Electrons at fillings 1/5, 2/5 and 4/5 of the n = 1 Landau level, between two metal gates

Spin-polarized electrons on the infinite plane are confined to the n = 1 Landau level, with ν particles per flux quantum. Lengths are in magnetic lengths ℓ, and energies in e²/ℓ. Metal planes lie at distance 0.6 on both sides. The pair potential is v(r) = Σⱼ (−1)ʲ/√(r² + 1.44j²), summed over all integers j, with transform v̂(k) = 2π tanh(0.6k)/k. The level's form factor is F = 1 − (1/2)x, with x = k². We bound ε, the least interaction energy per particle less the uniform mean field, in this projected model.

Bounds are rounded outwards: lower ones and their terms down, and upper ones (the trial states' energies) up. Gaps and percentages come from the printed numbers.

The guiding centres Rⱼ have a structure factor s = ⟨|Σⱼ exp(ik·Rⱼ)|²⟩/N ≥ 0, averaged over angles and without the mean density's peak. Write x = k² and [f] = ∫s f exp(−x/2) dx. A particle has on average aₘ = 2ν − 2(−1)ᵐ + [Lₘ] ≥ 0 partners of relative angular momentum m, with Laguerre's Lₘ(x). The statistics make aₘ = 0 for even m. Pairs of holes can't be negative in number either, so aₘ ≥ 8 − 4/ν for odd m. With U = (1 − (1/2)x)² v̂/(4π), ε = ε₀ + [U]/2, where ε₀ = −½∫U exp(−x/2) dx = −0.201259, rounded down. Since s ≥ 0, any W ≤ U has [W] ≤ [U]. A certificate is a W whose moment the constraints bound from below. Interval arithmetic proves each inequality for all x > 0.

Those are the pair constraints. For three-fermion operators O, ⟨O†O + OO†⟩ ≥ 0 gives matrix conditions on the same unknowns. T2 is for a pair with odd m and a hole with angular momentum j about it, up to some m + j. Its diagonal is aₘ/4 + [ψ] ≥ 1, where ψ = 2(i!/(i + l)!) xˡ Lᵢ⁽ˡ⁾(x)² exp(−x/2), i = min(m, j) and l = |m − j|. T1 is for three particles, up to some total angular momentum, and starts with 3a₁ + a₃ ≥ 16 − 16/(3ν).

ν = 1/5.
W = 0.118L₀ + 0.017L₁ + 0.097L₂ + 0.014L₃ = 0.246 − 0.253x + 0.139x²/2 − 0.014x³/6 ≤ U

x | 0.5 | 1 | 1.8 | 4 | 7.6 | 10 | 15
U | 0.1593 | 0.0671 | 0.0025 | 0.2084 | 1.322 | 2.419 | 5.351
W | 0.1366 | 0.0602 | 0.0022 | 0.1967 | 1.313 | 2.333 | 4.214

So [W] = 0.368 − 0.492ν + 0.017a₁ + 0.014a₃, and ε ≥ −0.201259 + 0.134800 = −0.066459.

ν = 2/5. Use T2 for m = 1 and j = 2, with ψ = x(2 − x)² exp(−x/2). The optimum with pair constraints alone violates it, with a₁/4 + [ψ] = 0.705.
W = 0.0949L₀ + 0.007975L₁ + 0.0849L₂ + 0.0068L₃ + 0.0163ψ = 0.194575 − 0.198175x + 0.1053x²/2 − 0.0068x³/6 + 0.0163ψ ≤ U

x | 0.5 | 1 | 1.9 | 4 | 5.5 | 7 | 10.9 | 15
U | 0.1593 | 0.0671 | 0.0006 | 0.2084 | 0.5791 | 1.086 | 2.887 | 5.351
W | 0.1228 | 0.0578 | 0.0005 | 0.2070 | 0.5789 | 1.085 | 2.883 | 5.266

So [W] ≥ 0.19415 + 0.0055a₃ + 0.0163(a₁/4 + [ψ] − 1) + 0.0013(3a₁ + a₃ − 8/3), and ε ≥ −0.20126 + 0.09707 = −0.10419.

ν = 4/5.
W = 0.1176L₀ + 0.0166L₁ + 0.097L₂ + 0.0133L₃ = 0.2445 − 0.2505x + 0.1369x²/2 − 0.0133x³/6 ≤ U

x | 0.5 | 1 | 1.8 | 4 | 7.6 | 10 | 15
U | 0.1593 | 0.0671 | 0.0025 | 0.2084 | 1.322 | 2.419 | 5.351
W | 0.1361 | 0.0602 | 0.0025 | 0.1958 | 1.321 | 2.368 | 4.407

So [W] = 0.0679 + 0.0166(a₁ − 3) + 0.0133(a₃ − 3), and ε ≥ −0.201259 + 0.033950 = −0.167309.

Upper bounds come from Hartree–Fock states. Uniform occupation gives νε₀, and each density wave adds its direct energy less its exchange. Laughlin's 1/p state has aₘ = 0 for m < p, so its energy is at most the largest that the constraints then allow.

State | ν = 1/5 | ν = 2/5 | ν = 4/5
uniform occupation | −0.04025 | −0.0805 | −0.16100
stripes | −0.05315 (period 4.9) | −0.0930 (period 4.9) | −0.16423 (period 4.9)
triangular Wigner crystal | −0.05738 | −0.0903 | −0.16528 (of holes)
triangular crystal of 2-particle bubbles | −0.04594 | −0.0940 | −0.16243 (of holes)
Laughlin fluid | −0.05660 (1/5) | – | –
triangular crystal of 3-particle bubbles | – | −0.0889 | –
domains of Laughlin's 1/3 and 2/3 | – | −0.0759 | –

Optimized lower bounds follow, first from the pair constraints up to a given m, and last with one group of them left out.

Constraints | ν = 1/5 | ν = 2/5 | ν = 4/5 | Time
s ≥ 0 alone | −0.20126 | −0.2013 | −0.20126 | –
m ≤ 1 | −0.20126 | −0.2013 | −0.20126 | 0.03 s
m ≤ 3 | −0.06542 | −0.1072 | −0.16730 | 0.03 s
m ≤ 5 | −0.06019 | −0.1072 | −0.16600 | 0.03 s
m ≤ 7 | −0.05986 | −0.1072 | −0.16591 | 0.04 s
m ≤ 11 | −0.05986 | −0.1067 | −0.16591 | 0.06 s
m ≤ 15 | −0.05983 | −0.1066 | −0.16591 | 0.1 s
m ≤ 19 | −0.05982 | −0.1065 | −0.16590 | 0.1 s
pairs and T1 to 15 | −0.05982 | −0.1045 | −0.16590 | 0.2 s
pairs and T2 to 4 | −0.05982 | −0.1039 | −0.16590 | 0.1 s
pairs and T2 to 10 | −0.05978 | −0.1023 | −0.16589 | 0.4 s
pairs and T1 to 15 and T2 to 16 | −0.05970 | −0.1007 | −0.16587 | 1.3 s
m ≤ 19 without the statistics' zeros | −0.05984 | −0.1070 | −0.16591 | –
m ≤ 19 without aₘ ≥ 0 | −0.08000 | −0.1104 | −0.16590 | –
m ≤ 19 without hole pairs | – | – | −0.17095 | –

With gaps relative to the best trial state's gain over uniform occupation:
At ν = 1/5, −0.05970 ≤ ε ≤ −0.05738 (14%); T1 and T2 close 4.9% of the gap that pairs leave.
At ν = 2/5, −0.1007 ≤ ε ≤ −0.0940 (50%); T1 and T2 close 46% of the gap that pairs leave.
At ν = 4/5, −0.16587 ≤ ε ≤ −0.16528 (14%); T1 and T2 close 4.8% of the gap that pairs leave.

The first amplitudes at the relaxations' optima are uncertified, and 0 means under 0.0005.

m | 1 | 3 | 5 | 7
pseudopotential Vₘ | 0.0280 | 0.0194 | 0.00167 | 0.000218
ν = 1/5: aₘ with pair constraints | 0 | 0 | 0 | 0.83
with T1 and T2 | 0 | 0 | 0 | 2.32
in the best trial state | 0.01 | 0.17 | 0.71 | 1.39
ν = 2/5: aₘ with pair constraints | 0.64 | 0 | 5.19 | 1.59
with T1 and T2 | 1.05 | 0.19 | 3.11 | 1.50
in the best trial state | 1.14 | 0.86 | 1.68 | 2.06
ν = 4/5: aₘ with pair constraints | 3.00 | 3.00 | 3.00 | 3.21
with T1 and T2 | 3.00 | 3.00 | 3.00 | 3.58
in the best trial state | 3.00 | 3.04 | 3.18 | 3.35